Ground state of a quantum tree with five Dirichlet ends

The wires are EG, IO of length 1; AB, AC, AD, GI, BO, FO of length 2; BE, EF, GH, FO, IO of length 4. On each, the Hamiltonian is −d²/dx². At an end marked O, ψ = 0. At the vertices A to I, ψ is continuous and its outgoing slopes add up to zero. Bound the lowest level λ₁.

Bounds are rounded outwards (lower ones down, upper ones up), and the tabulated energies are rounded up. Gaps come from the printed bounds.

The total length is 34, and cutting AB, AC, AD or GH would isolate a part from O, so rearrangement onto an interval with one free end gives λ₁ ≥ π²/4624 ≥ 0.00213.

The torsion function w solves −w″ = 1. Its vertex values, named after the vertices, obey Σ(own − neighbour's)/ℓ = Σℓ/2, summed over a vertex's wires, of lengths ℓ:

3A − B − C − D = 6
−2A + 5B − E = 16
−A + C = 2
−A + D = 2
−B + 6E − F − 4G = 18
−E + 4F = 20
−4E + 7G − H − 2I = 14
−G + H = 8
−2G + 7I = 14

So (A, B, C, D, E, F, G, H, I) = (16502, 10872, 17628, 17628, 12348, 5902, 11795, 16299, 4496)/563.

wire | ℓ | w, with x from the first end | maximum | ∫w | ∫w²
AB | 2 | 16502/563 − 4x − x²/2 | 29.31 at A | 49.3 | 1231
AC | 2 | 16502/563 + 2x − x²/2 | 31.31 at C | 61.3 | 1879
AD | 2 | 16502/563 + 2x − x²/2 | 31.31 at D | 61.3 | 1879
BE | 4 | 10872/563 + 1495x/563 − x²/2 | 22.84 at x = 1495/563 | 87.8 | 1932
EF | 4 | 12348/563 − 971x/1126 − x²/2 | 21.93 at E | 70.2 | 1276
EG | 1 | 12348/563 − 543x/1126 − x²/2 | 21.93 at E | 21.5 | 463
GH | 4 | 11795/563 + 4x − x²/2 | 28.95 at H | 105.1 | 2786
GI | 2 | 11795/563 − 6173x/1126 − x²/2 | 20.95 at G | 29.6 | 466
BO | 2 | 10872/563 − 4873x/563 − x²/2 | 19.31 at B | 20.0 | 262
FO | 2 | 5902/563 − 2388x/563 − x²/2 | 10.48 at F | 11.1 | 81
FO | 4 | 5902/563 − 699x/1126 − x²/2 | 10.48 at F | 26.3 | 211
IO | 4 | 4496/563 + 2x/563 − x²/2 | 7.986 at x = 2/563 | 21.3 | 136
IO | 1 | 4496/563 − 8429x/1126 − x²/2 | 7.986 at I | 4.1 | 22

For a positive function, the least value of −w″/w is a lower bound (Barta), so λ₁ ≥ 1/max w ≥ 0.03193. As a trial state, w gives λ₁ ≤ ∫w/∫w² ≈ 568.9/12624, at most 0.04507.

Grounding one more vertex (ψ = 0 there) gives a lowest level of at most λ₂. The new torsion function peaks at 25.63 for A, 23.87 for B, 26.69 for C, 26.69 for D, 24 for E, 30.03 for F, 340/13 for G, 29.26 for H and 30.02 for I. With B grounded it has A = 10, C = 12, D = 12, E = 1068/71, F = 622/71, G = 1127/71, H = 1695/71, I = 464/71 and peaks at H, so Barta gives λ₂ ≥ 0.0418.

With more digits, the energy of w is 568.919/12623.8 ≈ 0.045067, and its variance is 34/12623.8 − 0.045067² ≈ 0.0006623. Temple's inequality needs λ₂ above that energy, so 0.0418 is of no use with w. Each further step solves −v″ = w and replaces w by v. The table gives its energy and variance, and Temple's bound both with λ₂ ≥ 0.0418 and with λ₂ ≥ 0.0686, which an exact count of levels proves.

step | upper | variance | lower, with 0.0418 | with 0.0686 | smaller gap/upper | time so far
1 | 0.04507 | 0.0006623 | no bound | 0.01692 | 62% | <1 ms
2 | 0.042525 | 2.39×10⁻⁵ | no bound | 0.04160 | 2.2% | 2 ms
3 | 0.042166 | 5.2×10⁻⁶ | no bound | 0.04196 | 0.49% | 3 ms
4 | 0.042053 | 1.77×10⁻⁶ | no bound | 0.041986 | 0.16% | 5 ms

With the bound on λ₂ at 1.63 times the last energy, this converges slowly. On a wire of length ℓ, a solution of energy k² is fixed by its end values, which allows an exact count. The number of levels below k² is Σ⌊kℓ/π⌋ plus the number of negative Gaussian pivots of the vertex matrix with diagonal Σ cot kℓ and off-diagonals −1/sin kℓ.

Here every kℓ is below π, so only the pivots count.

k | pivots, A to I | count
0.2049 | 6.91, 4.63, 1.21, 0.225, 5.04, 3.80, 2.79, 0.262, 0.0080 | 0
0.205 | 6.90, 4.62, 1.21, 0.224, 5.03, 3.80, 2.78, 0.260, −0.093 | 1

The count alone gives 0.041984 ≤ λ₁ ≤ 0.042025. The iteration's best lower bound is sharper, so in all 0.041986 ≤ λ₁ ≤ 0.042025.